Barta's rule for the spin-1/2 XXZ model on a graph of six sites and eight bonds

The bonds ⟨ij⟩ are 1–2, 1–3, 2–4, 3–4, 3–5, 3–6, 4–5, 4–6. H = Σ J [SᵢˣSⱼˣ + SᵢʸSⱼʸ + Δ SᵢᶻSⱼᶻ], in the sector whose total Sᶻ is N below its maximum. Does Barta's rule, that E₀ ≥ min Hψ/ψ for positive ψ, apply to the lowest level E₀ of the sector named? Enclose that level.
  (a) N = 3; J = 4; Δ = −1/2; even under the site swap (1 2)(3 4)(5 6), even under the site swap (1 2)(3 4) and even under ↑ ↔ ↓
  (b) N = 3; J = 4 on 1–2, 1–3, 2–4, 3–4 and 8 elsewhere; Δ = −2; even under the site swap (1 2)(3 4)(5 6), even under the site swap (1 2)(3 4) and even under ↑ ↔ ↓
  (c) N = 3; J = 4 on 1–2 and 8 elsewhere; Δ = −2; even under the site swap (1 2)(3 4)(5 6), even under the site swap (1 2)(3 4) and even under ↑ ↔ ↓
  (d) N = 3; J = 8 on 1–2, 1–3, 2–4, 3–4 and 4 elsewhere; Δ = −1/2; even under the site swap (1 2)(3 4)(5 6), even under the site swap (1 2)(3 4) and even under ↑ ↔ ↓

Bounds are rounded outwards (lower ones down, upper ones up). Percentages come from the rounded numbers as printed.

(a) The amplitudes (with their weights) are ψ₁ on ↓↓↓↑↑↑ (4), ψ₂ on ↓↓↑↑↓↑ (4), ψ₃ on ↓↑↓↓↑↑ (4), ψ₄ on ↓↑↓↑↓↑ (4), ψ₅ on ↓↑↑↓↓↑ (4). The weight w counts the configurations that share an amplitude, up to a sign. H is symmetric for the squared norm Σ wψ², and ⟨H⟩ = Σ wψ(Hψ)/Σ wψ². Now
  (Hψ)₁ = 2ψ₁ + 4ψ₂ + 2ψ₃
  (Hψ)₂ = 4ψ₁ + 4ψ₅
  (Hψ)₃ = 2ψ₁ + 4ψ₃ + 4ψ₄ + 4ψ₅
  (Hψ)₄ = 4ψ₃ + 4ψ₅
  (Hψ)₅ = 4ψ₂ + 4ψ₃ + 4ψ₄ + 2ψ₅
The rule needs every off-diagonal element of H to be negative or zero. Around ψ₄ → ψ₃ → ψ₅ → ψ₄ the elements are 4, 4, 4. An odd number are positive, and changing the signs of amplitudes keeps the elements' product. So they cannot all be made negative, and the rule does not apply.

For an upper bound, ψ = (−4, 7, 2, 3, −6) has Hψ = (24, −40, −12, −16, 36) and ⟨H⟩ = (−384 − 1120 − 96 − 192 − 864)/(64 + 196 + 16 + 36 + 144) = −332/57 ≤ −5.8245. Yet (1, 1, 2, 1, 2) goes to (10, 12, 22, 16, 20), from which the rule would give the false E₀ ≥ 10.

Making every off-diagonal element negative can only lower E₀, as replacing ψ by |ψ| shows, and then the rule holds. That matrix maps (2, 3, 3, 4, 4) to (−14, −24, −24, −28, −32), so E₀ ≥ −8. Completing squares keeps the signs:
  ⟨ψ|H + 6|ψ⟩ = (8/3)(2ψ₁ + 3ψ₂ + 2ψ₅)² + (8/3)(2ψ₃ + 3ψ₄ + 2ψ₅)² + (8/3)(−2ψ₁ + ψ₃ + 2ψ₅)² + (20/3)(ψ₁ + 2ψ₃)² + 4ψ₁² ≥ 0,
so E₀ ≥ −6.

Hence −6 ≤ E₀ ≤ −5.8245, a gap of 3.0% of the trial energy's depth below the best unsymmetrized configuration (at 0). Numerically (uncertified) E₀ ≈ −5.8317, so the lower bound has 96% of the slack.

(b) Now
  (Hψ)₁ = 2ψ₁ + 8ψ₂ + 2ψ₃
  (Hψ)₂ = 8ψ₁ + 4ψ₅
  (Hψ)₃ = 2ψ₁ + 18ψ₃ + 8ψ₄ + 8ψ₅
  (Hψ)₄ = 8ψ₃ + 4ψ₅
  (Hψ)₅ = 4ψ₂ + 8ψ₃ + 4ψ₄ + 8ψ₅
Around ψ₄ → ψ₃ → ψ₅ → ψ₄ the elements are 8, 8, 4, so again the rule does not apply.

For an upper bound, ψ = (−5, 6, 1, 0, −2) has Hψ = (40, −48, −8, 0, 16) and ⟨H⟩ = (−800 − 1152 − 32 − 128)/(100 + 144 + 4 + 16) = −8. Yet (1, 1, 3, 1, 2) goes to (16, 16, 80, 32, 48), from which the rule would give the false E₀ ≥ 16.

With its off-diagonal elements made negative, H maps (8, 10, 5, 8, 7) to (−74, −92, −46, −68, −56), so E₀ ≥ −37/4 = −9.25. Better,
  ⟨ψ|H + 8|ψ⟩ = 8(2ψ₁ + 2ψ₂ + ψ₅)² + 8(ψ₁ + ψ₃ − 2ψ₅)² + 8(2ψ₃ + 2ψ₄ + ψ₅)² + 16(2ψ₃ + ψ₅)² ≥ 0,
so E₀ ≥ −8. The bounds meet, so E₀ = −8.

(c) Now
  (Hψ)₁ = 6ψ₁ + 8ψ₂ + 4ψ₃
  (Hψ)₂ = 8ψ₁ + 2ψ₂ + 8ψ₅
  (Hψ)₃ = 4ψ₁ + 16ψ₃ + 8ψ₄ + 8ψ₅
  (Hψ)₄ = 8ψ₃ − 2ψ₄ + 6ψ₅
  (Hψ)₅ = 8ψ₂ + 8ψ₃ + 6ψ₄ + 14ψ₅
Around ψ₄ → ψ₃ → ψ₅ → ψ₄ the elements are 8, 8, 6, so again the rule does not apply.

For an upper bound, ψ = (−4, 6, 1, 2, −3) has Hψ = (28, −44, −8, −14, 26) and ⟨H⟩ = (−448 − 1056 − 32 − 112 − 312)/(64 + 144 + 4 + 16 + 36) = −245/33 ≤ −7.4242. Yet (1, 1, 3, 1, 3) goes to (26, 34, 84, 40, 80), from which the rule would give the false E₀ ≥ 26.

With its off-diagonal elements made negative, H maps (6, 8, 6, 10, 7) to (−52, −88, −64, −110, −74), so E₀ ≥ −11. Better,
  ⟨ψ|H + 8|ψ⟩ = (8/3)(4ψ₃ + 3ψ₄ + 3ψ₅)² + 16(ψ₂ + 2ψ₅)² + (8/3)(4ψ₁ + 3ψ₂)² + (8/15)(5ψ₁ + 6ψ₃)² + (512/15)ψ₃² ≥ 0,
so E₀ ≥ −8.

Hence −8 ≤ E₀ ≤ −7.4242, a gap of 11% of the trial energy's depth below the best unsymmetrized configuration (at −2). Numerically E₀ ≈ −7.4394, so the lower bound has 97% of the slack.

(d) Now
  (Hψ)₁ = 4ψ₁ + 4ψ₂ + 4ψ₃
  (Hψ)₂ = 4ψ₁ + 8ψ₅
  (Hψ)₃ = 4ψ₁ + 6ψ₃ + 4ψ₄ + 4ψ₅
  (Hψ)₄ = 4ψ₃ + 8ψ₅
  (Hψ)₅ = 8ψ₂ + 4ψ₃ + 8ψ₄ + 4ψ₅
Around ψ₄ → ψ₃ → ψ₅ → ψ₄ the elements are 4, 4, 8, so again the rule does not apply.

For an upper bound, ψ = (4, −11, −2, −9, 12) has Hψ = (−36, 112, 16, 88, −120) and ⟨H⟩ = (−576 − 4928 − 128 − 3168 − 5760)/(64 + 484 + 16 + 324 + 576) = −1820/183 ≤ −9.9453. Yet (1, 1, 2, 2, 3) goes to (16, 28, 36, 32, 44), from which the rule would give the false E₀ ≥ 44/3.

With its off-diagonal elements made negative, H maps (2, 5, 3, 5, 6) to (−24, −56, −34, −60, −68), so E₀ ≥ −12. Better,
  ⟨ψ|H + 10|ψ⟩ = (8/5)(2ψ₁ + 5ψ₂ + 4ψ₅)² + (8/5)(2ψ₃ + 5ψ₄ + 4ψ₅)² + (8/15)(−8ψ₁ + 2ψ₃ + 3ψ₅)² + (8/435)(29ψ₁ + 46ψ₃)² + (480/29)ψ₃² ≥ 0,
so E₀ ≥ −10.

Hence −10 ≤ E₀ ≤ −9.9453, a gap of 0.55% of the trial energy's depth below the best unsymmetrized configuration (at 0). Numerically E₀ ≈ −9.9532, so the lower bound has 86% of the slack.